Casimir inequalities for the spin-3/2 Heisenberg dimerized J₁–J₂ chain

Each cell n ∈ ℤ has spins aₙ and bₙ of length 3/2 (ħ = 1), and

H = Σₙ [2 aₙ·bₙ + 3 bₙ·aₙ₊₁ + aₙ·aₙ₊₁ + bₙ·bₙ₊₁].

Bound the ground-state energy per cell, e, in exact rationals by adding angular momenta.

Bounds and percentage ranges are rounded outwards (lower ends down, upper ends up). The gap and percentages come from the printed bounds.

Averaged over n, let x = ⟨aₙ·bₙ⟩, y = ⟨bₙ·aₙ₊₁⟩ and z = ⟨aₙ·aₙ₊₁ + bₙ·bₙ₊₁⟩/2, so that e = 2x + 3y + 2z. A block here is two groups of spins, with one coupling inside each and one between them. The pairs in a group of total length A add up to [A(A + 1) − Σs(s + 1)]/2, and groups of lengths A ≥ B have a scalar product in [−B(A + 1), AB]. A block's lowest level, averaged over its images under the lattice's symmetries, is a linear inequality on the means, and a linear program combines these.

Single bonds give x ≥ −15/4, y ≥ −15/4 and z ≥ −15/4, so e ≥ −15/2 − 45/4 − 15/2 = −105/4 = −26.25.

Blocks of three spins:
- (a₁ + b₁ + a₂)² ≥ 3/4 (spin ½ or more) puts its three pairs' sum at or above (3/4 − 3×15/4)/2, so x + y + z ≥ −21/4 (the last optimum had −45/4).
- With b₁ + a₂ of length 0, 1, 2 or 3, 2 a₁·(b₁ + a₂) + 5 b₁·a₂ is at least 0 − 75/4 = −75/4, −5 − 55/4 = −75/4, −9 − 15/4 = −51/4 or −12 + 45/4 = −3/4, so 2x + 5y + 2z ≥ −75/4 (was −135/4).
Then e = (4/3)(x + y + z) + (1/3)(2x + 5y + 2z) ≥ −7 − 25/4 = −53/4 = −13.25. An optimal point is x = −3/4, y = −11/4, z = −7/4.

Blocks of four spins:
- With b₁ + a₂ of length 0, 1, 2 or 3, (a₁ + b₂)·(b₁ + a₂) + 2 b₁·a₂ is at least 0 − 15/2 = −15/2, −4 − 11/2 = −19/2, −8 − 3/2 = −19/2 or −12 + 9/2 = −15/2, so x + y + z ≥ −19/4 (was −21/4).
- With b₁ + a₂ of length 0, 1, 2 or 3, (a₁ + b₂)·(b₁ + a₂) + 4 b₁·a₂ is at least 0 − 15 = −15, −4 − 11 = −15, −8 − 3 = −11 or −12 + 9 = −3, so x + 2y + z ≥ −15/2 (was −8).
Then e = (x + y + z) + (x + 2y + z) ≥ −19/4 − 15/2 = −49/4 = −12.25. An optimal point is x = −9/4, y = −11/4, z = 1/4. Such blocks of five or six gain nothing in x, y and z alone.

All two-group blocks of up to six among seven consecutive spins (ordered a₁, b₁, a₂, …), with 9 unknowns, give e ≥ −12.2461 from 9 inequalities, a separate certificate that is not printed.

From above, take products of blocks in which two groups at full length are coupled to their least total spin. The projection theorem gives the moments, and a bond between blocks has their product. Periods of 1, 2, 3 and 4 cells were searched.
- Single spins, repeated every cell: point a₁ up and b₁ down. Then x = −9/4, y = −9/4 and z = 9/4, so e ≤ −27/4 = −6.75.
- Pairs, repeated every cell: couple b₁ with a₂ to a singlet, so that ⟨b₁·a₂⟩ = −15/4. Then x = 0, y = −15/4 and z = 0, so e ≤ −45/4 = −11.25.
- Up to four spins: nothing lower was found.

Numerically, locally translation-invariant density matrices on 6 spins certify e ≥ −11.694 (1 s for the best cluster tried), and a matrix-product state of bond dimension 32 certifies e ≤ −11.605 (1 s). The gap between the rational bounds −12.2461 (from all two-group blocks) and −45/4 is 0.996, about 8.6% of |e| ≈ 11.605. By the numerical bounds, the rational lower bound's own error is 55 to 65% of that gap.

The matrix-product state has x = −1.771, y = −3.013 and z = 0.488 (uncertified). Its excess over −49/4 is the sum of each inequality's slack times its multiplier:

inequality | slack | multiplier | product
x + y + z ≥ −19/4 | 0.454 | 1 | 0.454
x + 2y + z ≥ −15/2 | 0.191 | 1 | 0.191

These products, from the rounded means, add up to 0.645.

With coupling J on the z bonds, e = 2x + 3y + 2Jz. Keep to coupled pairs. Other blocks then matter too:
- b₁·(a₁ + a₂) ≥ −3/2×(3 + 1), so x + y ≥ −6.
- With a₁ + a₂ of length 0, 1, 2 or 3, 2 b₁·(a₁ + a₂) + a₁·a₂ is at least 0 − 15/4 = −15/4, −5 − 11/4 = −31/4, −9 − 3/4 = −39/4 or −12 + 9/4 = −39/4, so 2x + 2y + z ≥ −39/4.
- With a₂ + b₂ of length 0, 1, 2 or 3, 3 (b₁ + a₃)·(a₂ + b₂) + 4 a₂·b₂ is at least 0 − 15 = −15, −12 − 11 = −23, −24 − 3 = −27 or −36 + 9 = −27, so 2x + 3y + 3z ≥ −27/2.
- a₂·(a₁ + a₃) ≥ −3/2×(3 + 1), so z ≥ −3.

J | optimal x, y, z | e ≥
0 to 3/4 | −9/4, −15/4, 9/4 | −63/4 + (9/2)J
3/4 to 1 | −9/4, −11/4, 1/4 | −51/4 + (1/2)J
1 to 3/2 | −3/4, −11/4, −5/4 | −39/4 − (5/2)J
3/2 to 12 | −3/4, −1, −3 | −9/2 − 6J